Ground-state bootstrap of three coupled Kerr oscillators with three-photon driving

Bosonic modes a, b and c have, with no cut-off on the number of quanta,
  H = a†²a² + a†a + 0.25(a†³ + a³) + b†²b² + b†b + 0.25(b†³ + b³) + c†²c² + c†c + 0.25(c†³ + c³) − 0.25(a†b + b†a) − 0.25(b†c + c†b) − 0.25(a†c + c†a).
Bound its lowest eigenvalue E₀ on both sides.

Bounds, including derived ones, are rounded outwards (lower ones down, upper ones up). Widths and growth factors come from the printed numbers.

H conserves a†a + b†b + c†c modulo 3. Means are taken in a ground state, averaged over all phase rotations that fix H, (b, c) → (c, b), (a, b) → (b, a) and complex conjugation, so they are real. The equations of motion are
  [a, H] = 2a†a² + 0.75a†² + a − 0.25b − 0.25c
  [b, H] = 2b†b² + 0.75b†² − 0.25a + b − 0.25c
  [c, H] = 2c†c² + 0.75c†² − 0.25a − 0.25b + c
Stationarity, ⟨[O, H]⟩ = 0, gives
  O = a³: 6⟨a†a⁴⟩ + 2.25⟨a†²a²⟩ + 9⟨a³⟩ − 0.75⟨a²b⟩ − 0.75⟨a²c⟩ + 4.5⟨a†a⟩ + 1.5 = 0
  O = b³: 6⟨b†b⁴⟩ + 2.25⟨b†²b²⟩ − 0.75⟨ab²⟩ + 9⟨b³⟩ − 0.75⟨b²c⟩ + 4.5⟨b†b⟩ + 1.5 = 0
  O = c³: 6⟨c†c⁴⟩ + 2.25⟨c†²c²⟩ − 0.75⟨ac²⟩ − 0.75⟨bc²⟩ + 9⟨c³⟩ + 4.5⟨c†c⟩ + 1.5 = 0
No operator lowers the ground energy, so ⟨O†[H, O]⟩ ≥ 0:
  O = a: −2⟨a†²a²⟩ − 0.75⟨a³⟩ − ⟨a†a⟩ + 0.25⟨b†a⟩ + 0.25⟨c†a⟩ ≥ 0
  O = a†: 2⟨a†²a²⟩ + 0.75⟨a³⟩ + 5⟨a†a⟩ − 0.25⟨b†a⟩ − 0.25⟨c†a⟩ + 1 ≥ 0
  O = a†a: −2.25⟨a³⟩ + 0.25⟨b†a⟩ + 0.25⟨c†a⟩ ≥ 0
  O = a†b: 2⟨a†²b†a²b⟩ − 2⟨a†b†²ab²⟩ + 0.75⟨b†a³b⟩ − 0.75⟨a†ab³⟩ + 0.25⟨a†b†a²⟩ + 4⟨a†b†ab⟩ + 0.25⟨a†c†ab⟩ − 0.25⟨b†²ab⟩ − 0.25⟨b†c†ab⟩ − 2⟨b†²b²⟩ − 0.75⟨b³⟩ + 0.25⟨b†a⟩ + 0.25⟨c†b⟩ ≥ 0

For a short certificate, H equals −0.17038 + Σ v†Gv, where the positive pivots of G's Gaussian elimination show that it is a sum of squares:
  v = (c², b², a², c†, b†, a†), G = [1, 0, 0, 0.25, 0, 0; 0, 0.99356, 0, 0.0161, 0.1739, 0.0161; 0, 0, 1, 0, 0, 0.25; 0.25, 0.0161, 0, 0.0633, 0.003, 0; 0, 0.1739, 0, 0.003, 0.0309, 0.003; 0, 0.0161, 0.25, 0, 0.003, 0.0633], pivots ≈ 1.0, 0.99, 1.0, 5.4×10⁻⁴, 4.0×10⁻⁴, 2.3×10⁻⁴
    v†Gv = a†²a² + 0.99356b†²b² + c†²c² + 0.25(a†³ + a³) + 0.0161(a†b†² + ab²) + 0.1739(b†³ + b³) + 0.0161(b†²c† + b²c) + 0.25(c†³ + c³) + 0.0633a†a + 0.003(a†b + b†a) + 0.0309b†b + 0.003(b†c + c†b) + 0.0633c†c + 0.1575
  v = (b†², c, b, a), G = [0.00644, −0.0161, 0.0761, −0.0161; −0.0161, 0.9367, −0.253, −0.25; 0.0761, −0.253, 0.94334, −0.253; −0.0161, −0.25, −0.253, 0.9367], pivots ≈ 0.0064, 0.90, 0.040, 0.63
    v†Gv = 0.00644b†²b² − 0.0161(a†b†² + ab²) + 0.0761(b†³ + b³) − 0.0161(b†²c† + b²c) + 0.9367a†a − 0.253(a†b + b†a) − 0.25(a†c + c†a) + 0.9691b†b − 0.253(b†c + c†b) + 0.9367c†c + 0.01288
So E₀ ≥ −0.17038.

By themselves, squares O†O with O above degree 2 add nothing, since their leading terms can't cancel. They count in the rows that impose both ⟨O†O⟩ ≥ 0 and ⟨O†[H, O]⟩ ≥ 0. The table has the least and greatest ⟨H⟩ that the constraints allow, for all O up to a degree, from exactly checked semidefinite duals. The width between them is relative to 0.129, the best upper bound's gain over the best coherent state, whose energy is about 0.

constraints | free moments | lower | upper | width | seconds
squares only | 11 | −0.12950 | none | — | 0.06
both, degree 2 | 20 | −0.12950 | −0.085 | 0.34 | 0.1
both, degree 3 | 69 | −0.12905 | −0.113 | 0.12 | 1
both, degree 4 | 169 | −0.12885589 | −0.1288537 | 1.7×10⁻⁵ | 21

A trial state with 18 oscillator states a mode gives E₀ ≤ −0.12885570. With constraints left out at degree 3, each bound's distance from the opposite end of the best interval, [−0.12885589, −0.12885570], grows by the factor in brackets:

restriction | lower | upper
O above degree 2 only annihilates | −0.12948 (×3.2) | −0.112 (×1.1)
O above degree 2 has at most one creation operator | −0.12947 (×3.2) | −0.112 (×1.1)
no O above degree 2 mixes modes | −0.12914 (×1.5) | −0.112 (×1.1)
⟨O†[H, O]⟩ ≥ 0 only to degree 2, stationarity kept | −0.12944 (×3.0) | −0.112 (×1.1)
⟨O†O⟩ only to degree 2 | −0.12950 (×3.3) | −0.085 (×2.8)

With ⟨H⟩ at most the trial state's energy, the constraints bound other means, beside uncertified values.

mean of | certified at degree 3 | an optimum with squares only
a†a | [0.01526, 0.01559] | 0.015
a†²a² | [0.03053, 0.03089] | 0.031
a†b + b†a | [0.00445, 0.00523] | 0.0048
a†b†ab | [0.00048, 0.00082] | 0.040

The vacuum gives E₀ ≤ 0. On the Fock states |0, 0, 0⟩, |0, 0, 3⟩, |0, 3, 0⟩, |3, 0, 0⟩,
  H = [0, 0.25√6, 0.25√6, 0.25√6; 0.25√6, 9, 0, 0; 0.25√6, 0, 9, 0; 0.25√6, 0, 0, 9],
and the vector (1, −0.07, −0.07, −0.07) gives E₀ ≤ −0.1230. The covariance of a†a and b†b is positive, in [0.00023, 0.00059].